Density-matrix bounds for HCS⁺ as the orbital space grows

The model geometry is linear, with these bond lengths in Å: C–S 1.48; C–H 1.10. H(M) is the Coulomb Hamiltonian of 10 electrons in the 5 highest filled orbitals of restricted Hartree–Fock/cc-pVDZ and the first M − 5 of their MP2 natural virtual orbitals, with 6 inner orbitals (4 a₁, 1 b₁, 1 b₂) kept full. This finite model is defined by its integrals in double precision, and its lower bounds say nothing about the continuum.

Orbitals (C2v labels; main atomic weights; outer means beyond the valence shells):
1 (a₁): σ(C–S); S 3s 44%, C 2s 33%
2 (a₁): σ(C–H); C 2p 29%, H 1s 26%, C 2s 24%
3 (a₁): σ(C–S, C–H); S 3p 44%, S 3s 27%
4 (b₁), 5 (b₂): π(C–S); S 3p 61%, C 2p 38%
6 (b₁), 7 (b₂): π*(C–S); C 2p 58%, S 3p 38%
8 (a₁): σ*(C–S); S 3p 40%, C 2s 24%
9 (a₁): σ*(C–H); H 1s 56%, C 2s 16%, non-valence 12%
10 (a₁), 11 (a₂): outer S dδ

E(M) is its lowest singlet eigenvalue, in millihartree (mEh) from the Hartree–Fock determinant Φ, at −435.6328 hartree. How tight are the lower bounds at M = 7, 8, 9 and 11, and does a bound for one space hold in the next?

Energy bounds are rounded outwards (lower ones down, upper ones up), and the tabulated MP2, CCSD and CCSD(T) energies towards E. The gaps and percentages that follow come from the printed numbers.

⟨H⟩ is linear in the one- and two-electron density matrices (the moments), so its minimum under conditions that every state obeys is a lower bound, here certified in interval arithmetic. The minimizing moments are called the optimum. With annihilators a, occupations n = a†a and their total N, ⟨B†B⟩ ≥ 0 for any linear combination B of monomials aa (D), a†a† (Q) or a†a (G). For aaa (T1) or a†aa (T2), the three-electron terms cancel in ⟨B†B + BB†⟩ ≥ 0. The moments are spin-invariant, and obey the sum rules ⟨X(N − 10)⟩ = ⟨XS_z⟩ = 0 for X = 1 or a†a.

The MP2 occupations of orbitals 6 to 11 are 0.067, 0.067, 0.030, 0.014, 0.0098, 0.0098. Full CI gives the trial states Ψ, which are numerically exact.
M | determinants | totally symmetric singlet functions | distinct moments | E ≤
7 | C(7,5)² = 441 | 60 | 209 | −74.885
8 | C(8,5)² = 3,136 | 328 | 352 | −110.797
9 | C(9,5)² = 15,876 | 1,436 | 570 | −130.425
11 | C(11,5)² = 213,444 | 15,568 | 1,117 | −160.2

Lower bounds, each with its gap over the correlation energy −E(M) and its seconds (– was not run):
M | DQ | DQG | DQG+T1 | DQG+T1+T2
7 | −251.1 (235%, 0.07) | −78.34 (4.6%, 0.1) | −77.62 (3.7%, 0.3) | −75.648 (1.0%, 0.8)
8 | −617 (457%, 0.09) | −120.52 (8.8%, 0.2) | −116.94 (5.5%, 0.3) | −111.614 (0.74%, 1.6)
9 | −887 (580%, 0.3) | −153.5 (18%, 0.3) | −140.23 (7.5%, 1.0) | −131.477 (0.81%, 6.5)
11 | −1637 (922%, 0.8) | −204.6 (28%, 1.3) | −180.7 (13%, 3.9) | –

At M = 7 (moments are uncertified), the DQG optimum violates T1, for example on orbitals 5 [π(C–S)] and 6, 7 [π*(C–S)]. Take B₁ = a₇↑a₆↑a₅↓ and B₂ = a₇↑a₆↓a₅↑ (braces are anticommutators).
rounded mean of | Ψ | DQG
{B₁†, B₁} = n₅↓n₆↑n₇↑ + (1−n₅↓)(1−n₆↑)(1−n₇↑) = 1 − n₅↓ − n₆↑ − n₇↑ + n₅↓n₆↑ + n₅↓n₇↑ + n₆↑n₇↑ | 0.0077 | 0.0074
{B₂†, B₂} = n₅↑n₆↓n₇↑ + (1−n₅↑)(1−n₆↓)(1−n₇↑) | 0.0021 | 0.0034
{B₁†, B₂} = [n₇↑ + (1−n₇↑)]a†₅↓a†₆↑a₆↓a₅↑ = a†₅↓a†₆↑a₆↓a₅↑ | 0.0038 | 0.0055
In the last column the cross term's size exceeds the Cauchy–Schwarz limit √(0.0074×0.0034) = 0.0050. For B = 2B₁ − 3B₂, ⟨B†B + BB†⟩ = 4×0.0074 + 9×0.0034 − 12×0.0055 = −0.0058, against 0.0041 in Ψ. Alone, this 2×2 block gains next to nothing.

At M = 7, the DQG optimum violates T2, for example on orbitals 4, 5 [π(C–S)] and 7 [π*(C–S)]. Take B₁ = a†₄↓a₇↓a₅↑ and B₂ = a†₄↑a₇↑a₅↑.
rounded mean of | Ψ | DQG
{B₁†, B₁} = (1−n₄↓)n₅↑n₇↓ + n₄↓(1−n₅↑)(1−n₇↓) = n₄↓ − n₄↓n₅↑ − n₄↓n₇↓ + n₅↑n₇↓ | 0.0081 | 0.0058
{B₂†, B₂} = (1−n₄↑)n₅↑n₇↑ + n₄↑(1−n₅↑)(1−n₇↑) | 0.0024 | 0.0018
{B₁†, B₂} = −[n₅↑ + (1−n₅↑)]a†₄↑a†₇↓a₇↑a₄↓ = −a†₄↑a†₇↓a₇↑a₄↓ | −0.0038 | −0.0055
In the last column the cross term's size exceeds the Cauchy–Schwarz limit √(0.0058×0.0018) = 0.0032. For B = B₁ + B₂, ⟨B†B + BB†⟩ = 0.0058 + 0.0018 − 2×0.0055 = −0.0034, against 0.0029 in Ψ. Alone, this 2×2 block gives E ≥ −78.28, closing 1.7% of the gap.

At M = 8, the DQG optimum violates T1, for example on orbitals 1 [σ(C–S)], 3 [σ(C–S, C–H)] and 8 [σ*(C–S)]. Take B₁ = a₈↑a₁↓a₁↑ and B₂ = a₈↑a₃↑a₁↓.
rounded mean of | Ψ | DQG
{B₁†, B₁} = n₁↑n₁↓n₈↑ + (1−n₁↑)(1−n₁↓)(1−n₈↑) = 1 − n₁↑ − n₁↓ − n₈↑ + n₁↑n₁↓ + n₁↑n₈↑ + n₁↓n₈↑ | 0.0092 | 0.0083
{B₂†, B₂} = n₁↓n₃↑n₈↑ + (1−n₁↓)(1−n₃↑)(1−n₈↑) | 0.0036 | 0.0014
{B₁†, B₂} = −[n₁↓n₈↑ − (1−n₁↓)(1−n₈↑)]a†₁↑a₃↑ = (1 − n₁↓ − n₈↑)a†₁↑a₃↑ | −0.0039 | −0.0042
In the last column the cross term's size exceeds the Cauchy–Schwarz limit √(0.0083×0.0014) = 0.0034. For B = B₁ + 2B₂, ⟨B†B + BB†⟩ = 0.0083 + 4×0.0014 − 4×0.0042 = −0.0029, against 0.0080 in Ψ. Alone, this 2×2 block gives E ≥ −120.47, closing 0.5% of the gap.

At M = 8, the DQG optimum violates T2, for example on orbitals 1 [σ(C–S)], 3 [σ(C–S, C–H)], 6 [π*(C–S)] and 8 [σ*(C–S)]. Take B₁ = a†₃↓a₈↑a₆↑, B₂ = a†₆↓a₈↑a₁↑ and B₃ = a†₆↓a₈↑a₃↑.
rounded mean of | Ψ | DQG
{B₁†, B₁} = (1−n₃↓)n₆↑n₈↑ + n₃↓(1−n₆↑)(1−n₈↑) = n₃↓ − n₃↓n₆↑ − n₃↓n₈↑ + n₆↑n₈↑ | 0.9472 | 0.9448
{B₂†, B₂} = n₁↑(1−n₆↓)n₈↑ + (1−n₁↑)n₆↓(1−n₈↑) | 0.0078 | 0.0076
{B₃†, B₃} = n₃↑(1−n₆↓)n₈↑ + (1−n₃↑)n₆↓(1−n₈↑) | 0.0051 | 0.0017
{B₁†, B₂} = −[n₈↑ + (1−n₈↑)]a†₆↑a†₆↓a₃↓a₁↑ = −a†₆↑a†₆↓a₃↓a₁↑ | 0.0031 | 0.0041
{B₁†, B₃} = −[n₈↑ + (1−n₈↑)]a†₆↑a†₆↓a₃↓a₃↑ = −a†₆↑a†₆↓a₃↓a₃↑ | 0.0317 | 0.0440
{B₂†, B₃} = [(1−n₆↓)n₈↑ − n₆↓(1−n₈↑)]a†₁↑a₃↑ = −(n₆↓ − n₈↑)a†₁↑a₃↑ | 0.0028 | 0.0032
For B = B₁ + 5B₂ − 15B₃, the last column gives ⟨B†B + BB†⟩ = 0.9448 + 25×0.0076 + 225×0.0017 + 10×0.0041 − 30×0.0440 − 150×0.0032 = −0.2417, against 0.9497 in Ψ. Alone, this 3×3 block gives E ≥ −120.48, closing 0.4% of the gap.

The best bounds enclose the fall in E at each step. The last two columns name the first trial state that lies below the smaller space's lower bound.
step | at least | at most | undercuts DQG | undercuts DQ
7 → 8 | −75.648 − (−110.797) = 35.149 | −74.885 − (−111.614) = 36.729 | M = 8 | none here
8 → 9 | −111.614 − (−130.425) = 18.811 | −110.797 − (−131.477) = 20.68 | M = 9 | none here
9 → 11 | −131.477 − (−160.2) = 28.723 | −130.425 − (−180.7) = 50.275 | M = 11 | none here
So a bound does not carry over: the best one for M = 7, 8 or 9 is provably false in the next space.

Floating-point approximations, and the side of E(M) on which the bounds put them:
M | MP2 | CCSD | CCSD(T)
7 | −61.8 above | −72.99 above | −74.16 above
8 | −104.0 above | −108.2 above | −109.52 above
9 | −120.7 above | −127.5 above | −129.04 above
11 | −146.9 above | −156.0 above | −158.7 above
With all 26 virtual orbitals, MP2 gives −255.4.